Quantum Max Cut on a graph with 6 vertices and 7 edges, with weights

On 6 qubits, hᵢⱼ = (1 − SWAPᵢⱼ)/2 projects on a singlet. Bound the top eigenvalue λ of Σ w hᵢⱼ over the 7 edges:
w = 3 on 4–6
w = 2 on 2–3, 2–4, 2–5
w = 1 on 1–2, 3–4, 4–5

Bounds are rounded outwards (lower ones down, upper ones up). Percentages come from the printed bounds, and the share of λ that the matching achieves is rounded down.

Any state's score bounds λ from below. A maximum cut, {1,3,5,6} | {2,4}, misses 2–4, and scores 10/2 as a product state. Singlets on the matching 2–3, 4–6 leave 1/4 on the other edges, and score 5 + 7/4 = 6.75.

From above, a star of d edges has Σh ≤ (d+1)/2, so the positive parts of 2⟨h⟩ − 1 form a fractional matching. Its dual, yᵢ + yⱼ ≥ w with y = 3 on {4} and 2 on {2} (0 elsewhere), gives λ ≤ (12 + 5)/2 = 8.5.

Squares of Hermitian operators are nonnegative, and expand by h² = h and {hᵢⱼ, hᵢₖ} = (hᵢⱼ + hᵢₖ − hⱼₖ)/2.
  (5 − 2(h₁₂ + h₂₃ + h₂₄ + h₂₅))² = 25 − 10(h₁₂ + h₂₃ + h₂₄ + h₂₅) − 2(h₁₃ + h₁₄ + h₁₅ + h₃₄ + h₃₅ + h₄₅), weight 1
  (9 − 2h₁₂ − 5(h₂₃ + h₂₅) − 3h₂₄)² = 81 − 19h₁₂ − 40(h₂₃ + h₂₅) − 27h₂₄ − 5(h₁₃ + h₁₅) − 3h₁₄ − 7.5(h₃₄ + h₄₅) − 12.5h₃₅, weight 4
  (7 − (h₂₄ + h₃₄ + h₄₅) − 6h₄₆)² = 49 − 9(h₂₄ + h₃₄ + h₄₅) − 39h₄₆ − 0.5(h₂₃ + h₂₅ + h₃₅) − 3(h₂₆ + h₃₆ + h₅₆), weight 6
The weighted sum is ≥ 0, with constant 25 + 4×81 + 6×49 = 643. Dropping non-edges, each coefficient of −h should reach 86w:
  1–2: 10 + 4×19 = 86
  2–3, 2–5: 10 + 4×40 + 6×0.5 = 173
  2–4: 10 + 4×27 + 6×9 = 172
  3–4, 4–5: 2 + 4×7.5 + 6×9 = 86
  4–6: 6×39 = 234, short by 24
Since h ≤ 1, λ ≤ (643 + 24)/86 < 7.7559.

Diagonalization certifies 7.48216 ≤ λ ≤ 7.48217. Measured from the lower end, the stars are 14% off and these squares 3.7%. At level k of a hierarchy, a semidefinite program finds the best sum of squares of degree-k polynomials in Paulis or swaps:
  Pauli level 1 (11 moments): λ ≤ 9.3751, 25% off
  swap level 1 (38 moments): λ ≤ 7.4926, 0.14% off
  Pauli level 2 (38 moments): λ ≤ 7.4840, 0.025% off
  swap level 2 (47 moments, 0.1 s): λ ≤ 7.48217, <0.001% off

Uncertified ⟨h⟩ at swap level 1 (in brackets, the top eigenstate), for one edge of each symmetry class: 0.52 (0.51) on 1–2, 0.72 (0.72) on 2–3, 0.30 (0.29) on 2–4, 0.28 (0.28) on 3–4, 0.98 (0.98) on 4–6.

Total spin 3 scores 0. For each lower total spin S, the top eigenvalue, and its bound from swap level 1 with ⟨hS²⟩ = S(S+1)⟨h⟩ imposed:
  S = 2, irrep [5,1], dimension 6 − 1 = 5: x/2 ≈ 4.933, where x⁴ − 21x³ + 138x² − 296x + 180 = 0; bound 4.934
  S = 1, irrep [4,2], dimension 15 − 6 = 9: 7.482; bound 7.492
  S = 0, irrep [3,3], dimension 20 − 15 = 5: x/2 ≈ 7.086, where x³ − 30x² + 285x − 860 = 0; bound 7.086
Only S = 1 has a bound reaching λ.

By the printed squares alone, the matching achieves 6.75/7.7559 ≥ 87.0% of λ.